The ground-state spin of Mn₆ as a face-sharing double cubane

Sites 1, 2 are Mn⁴⁺ (s = 3/2); sites 3, 4, 5, 6 are Mn³⁺ (s = 2). H = Σ J Sᵢ·Sⱼ over 11 bonds (model values, cm⁻¹):
J = 30 on 1–3, 1–4, 1–5, 1–6, 2–3, 2–4, 2–5, 2–6
J = −20 on 1–2
J = 12 on 3–4, 5–6
Without diagonalizing, which total spin from 0 to 11 has the least energy E(S)? M is the total Sᶻ.

Bounds are rounded outwards (lower ones down, upper ones up). Differences and the percentage come from the printed bounds.

Lieb–Mattis fails on the loop 1–3–4–1, with its 3 antiferromagnetic bonds. A best collinear state turns 3, 4, 5, 6 down and frustrates 3–4, 5–6, for an energy −861 + 2×96 = −669 and |M| = 5.

S(A) sums the spins on the sites A, and a ⊗ b → c gives the sizes of two spins and of their sum. In a coupled state Sᵢ acts as gᵢS(A) (projection theorem), with g = 1 at first. Joining A to B adds the energy K times the product S(A)·S(B), where K = Σ J gᵢgⱼ over the bonds between them:
  Align S(1,2) to 3: g = 1/2, inner bonds −20×2.25 = −45.
  Align S(3,4,5,6) to 8: g = 1/4, inner bonds 2×12×4 = 96.
  S(1,2) with S(3,4,5,6), 3 ⊗ 8 → 5: product (30 − 12 − 72)/2 = −27, K = 8×30×(1/4)×(1/2) = 30, energy −810.
So min E ≤ −45 + 96 − 810 = −759, with S = 5. DMRG finds nothing lower, which leaves E(5) ≤ −759. Any sector with a lower bound above that is out.

Split H − 186M into solvable pieces, whose minima add up to a lower bound. M′ is a piece's own M:
  −20 S₁·S₂ is least at 3/2 ⊗ 3/2 → 3: 20×(−2.25) = −45
  3 S(1,3,4)² − 21M′ is least at spin 5/2: 3×8.75 − 21×(5/2) = −26.25; likewise S(1,5,6)², S(2,3,4)² and S(2,5,6)²
  24 S(1,2)·S(3,4,5,6) − 144M′ is least at 3 ⊗ 8 → 5: 24×(−27) − 144×5 = −1368
Bonds in several pieces get their full J: 24 + 6 = 30 on 1–3; 2×6 = 12 on 3–4 (and bonds equivalent by symmetry). The pieces' fields total 144 + 2×21 = 186 on every site. Subtract the squares' s(s+1) terms, 189. The sum is −45 − 4×26.25 − 1368 − 189 = −1707, so at M = S, E(S) ≥ −1707 + 186S. That reaches −759 at S ≈ 5.10, and excludes S ≥ 6.

A moment bound minimizes ⟨H⟩ requiring only ⟨O†O⟩ ≥ 0 for spin polynomials O of a given degree (at degree 3, scalars and vectors on connected sites), and that S² acts as S(S+1) in the moments used. Optimality adds two facts about a sector's lowest state: ⟨[H, Sᵢ·Sⱼ×Sₖ]⟩ = 0, and ⟨[O, [H, O]]⟩ ≥ 0 for O = Σ c Sᵢ·Sⱼ. Certified bounds on E(S) (costs are for S = 5), with a dash where one wasn't run:
S | multiplets | degree 1 (4 moments, <0.1 s) ≥ | degree 2 (24, <0.1 s) ≥ | + optimality (24, <0.1 s) ≥ | + degree 3 (86, 0.2 s) ≥ | trial ≤
0 | 50 | −624.01 | – | – | – | –
1 | 138 | −749.46 | −567.49 | – | – | –
2 | 196 | −833.69 | −624.45 | – | – | –
3 | 216 | −910.00 | −675.36 | – | – | –
4 | 200 | −979.70 | −720.20 | −720.13 | −720.01 | −716.99
5 | 160 | −1043.12 | −759.01 | −759.01 | −759.01 | −759.00
6 | 112 | −966.01 | −579.01 | −579.01 | −579.01 | −578.99
The spins not listed are already excluded.

Degree 1 removes S = 0 and 1; degree 2 removes S = 2, 3 and 4. E(5) is enclosed to 0.01 cm⁻¹ (0.0013% of 759). So the ground state has S = 5, as the collinear state suggests. The lowest level of another spin lies between −720.01 + 759 = 38.99 and −716.99 + 759.01 = 42.02 cm⁻¹ higher.

Uncertified mean ⟨Sᶻᵢ⟩ at M = S = 5 in the last relaxation (trial state in brackets): −1.25 (−1.25) on {1,2}, 1.88 (1.88) on {3,4,5,6}. Over all sites they add up to M, apart from rounding.